Glauber dynamics of a lattice gas on the rectangular lattice

Every site of the rectangular lattice (each site has 2 horizontal bonds and 2 vertical bonds) has a particle (●) or none (○). A configuration's weight has a factor 3 per horizontal bond with both ends occupied and 2 per vertical bond with both ends occupied. At rate 1 each site is redrawn given the rest. Bound the generator's least nonzero decay rate Δ, for all large periodic systems whose sides are multiples of 6 cells.

All bounds and ranges are rounded outwards (lower limits down, upper ones up). The percentage width comes from the printed bounds.

Dobrushin's bound. A one-site difference between two coupled copies heals at rate 1. It spreads to a neighbour no faster than its influence, the total variation by which it changes that neighbour's law. So Δ ≥ 1 − Σ influence. Throughout, outside neighbours are treated as independent, even if shared or adjacent, which only adds cases. A site's law, as one neighbour (the partner) changes, with one row for each value of its odds:
other neighbours | odds ●:○ without the partner | P(●) if the partner is ●, ○ | influence
horizontal bond:
horizontal ●, vertical ●● | 12:1 | 36/37, 12/13 | 24/481
horizontal ●, vertical ●○ | 6:1 | 18/19, 6/7 | 12/133
horizontal ●, vertical ○○ | 3:1 | 9/10, 3/4 | 3/20
horizontal ○, vertical ●● | 4:1 | 12/13, 4/5 | 8/65
horizontal ○, vertical ●○ | 2:1 | 6/7, 2/3 | 4/21
horizontal ○, vertical ○○ | 1:1 | 3/4, 1/2 | 1/4
vertical bond:
horizontal ●●, vertical ● | 18:1 | 36/37, 18/19 | 18/703
horizontal ●●, vertical ○ | 9:1 | 18/19, 9/10 | 9/190
horizontal ●○, vertical ● | 6:1 | 12/13, 6/7 | 6/91
horizontal ●○, vertical ○ | 3:1 | 6/7, 3/4 | 3/28
horizontal ○○, vertical ● | 2:1 | 4/5, 2/3 | 2/15
horizontal ○○, vertical ○ | 1:1 | 2/3, 1/2 | 1/6
Here 1 − (2·1/4 + 2·1/6) gives Δ ≥ 1/6.

Pairs. Minus the generator is a sum H of projectors hₓ = 1 − (conditional average over site x), which commute unless adjacent, so H² ≥ H + Σ{h,h′} over bonds. Also {h,h′} ≥ −c(h + h′), with c the two sites' maximal correlation given the rest. The largest distinct values:
bond | their odds without each other | joint weights | c²
horizontal | 1:1, 1:1 | [[3,1], [1,1]] | 2²/(4·2·4·2) = 1/16
vertical | 1:1, 1:1 | [[2,1], [1,1]] | 1²/(3·2·3·2) = 1/36
So the largest c on each bond equals the largest influence, and this gains nothing on Dobrushin.

The coefficient of h may depend on the other sites, which h leaves alone. An exact check shows {h,h′} + ah + a′h′ ≥ 0 with these a, listed by the site's odds without its partner, for partner ●, ○:
vertical bond: 18:1 → 0.08, −0.04; 9:1 → 0.1, −0.04; 6:1 → 0.11, −0.03; 3:1 → 0.16, −0.03; 2:1 → 0.23, −0.04; 1:1 → 0.43, −0.02
horizontal bond: 12:1 → 0.11, −0.04; 6:1 → 0.16, −0.05; 3:1 → 0.23, −0.04; 4:1 → 0.2, −0.05; 2:1 → 0.3, 0; 1:1 → 0.48, 0.21
Over its bonds, a site's a add up, for example, to −0.04 + 0.1 + 2·0.16 = 0.38 amid horizontal ●●, vertical ●○; 2·0.11 − 0.04 + 0.2 = 0.38 amid horizontal ●○, vertical ●●; −0.03 + 0.16 − 0.05 + 0.3 = 0.38 amid horizontal ●○, vertical ●○; −2·0.04 + 2·0.23 = 0.38 amid horizontal ●●, vertical ○○; −2·0.03 − 0.04 + 0.48 = 0.38 amid horizontal ●○, vertical ○○; 2·0.23 − 2·0.05 = 0.36 amid horizontal ○○, vertical ●●; −0.04 + 0.43 + 2·0 = 0.39 amid horizontal ○○, vertical ●○. The largest possible sum is 0.39, so Δ ≥ 0.61.

Clusters. A semidefinite program shares the products in H² among the bonds and the connected sets of k sites, so that each set's Σb{h,h′} + Σah is ≥ 0 for every boundary. Then Δ ≥ 1 − Σa, summed over the sets that contain a site.
k | shapes | boundary cases | Δ ≥ (each a constant) | Δ ≥ (each a depends on the neighbours) | unknowns in the latter | seconds
2 | 2 | 42 | 0.166 | 0.641 | 24 | 0.03
3 | 3 | 312 | 0.282 | 0.746 | 113 | 0.6
4 | 9 | 2428 | 0.395 | 0.807 | 359 | 31
Without the positive products of non-neighbours, k = 4 gives 0.695.

Upper bound. Δ ≤ ⟨H²⟩/⟨H⟩ for any test function. Take Σεₓuₓ, with u = 1, 0 on ●, ○ and ε of one sign. With dₓ = hₓuₓ, the ratio is 1 + 2Σ_bonds Re(ε*ε′)⟨dd′⟩/Σ_sites |ε|²⟨d²⟩. Each average lies between its extremes over all boundary conditions of a surrounding patch:
patch | ⟨d²⟩ | ⟨dd′⟩ horizontal | ⟨dd′⟩ vertical | Δ ≤
8 sites (0.01 s) | 0.0305 to 0.0491 | −0.005 to −0.00167 | −0.00305 to −0.00088 | 0.897
10 sites (0.01 s) | 0.0307 to 0.0393 | −0.00351 to −0.00168 | −0.00215 to −0.00088 | 0.870
14 sites (0.03 s) | 0.0308 to 0.0342 | −0.00237 to −0.00169 | −0.00129 to −0.00089 | 0.850
20 sites (0.5 s) | 0.0308 to 0.0318 | −0.00188 to −0.0017 | −0.00101 to −0.0009 | 0.837
Per cell, the last is 1 + (−2·0.0017 − 2·0.0009)/(0.0318). So 0.807 ≤ Δ ≤ 0.837, a width of 3.6% of the upper bound.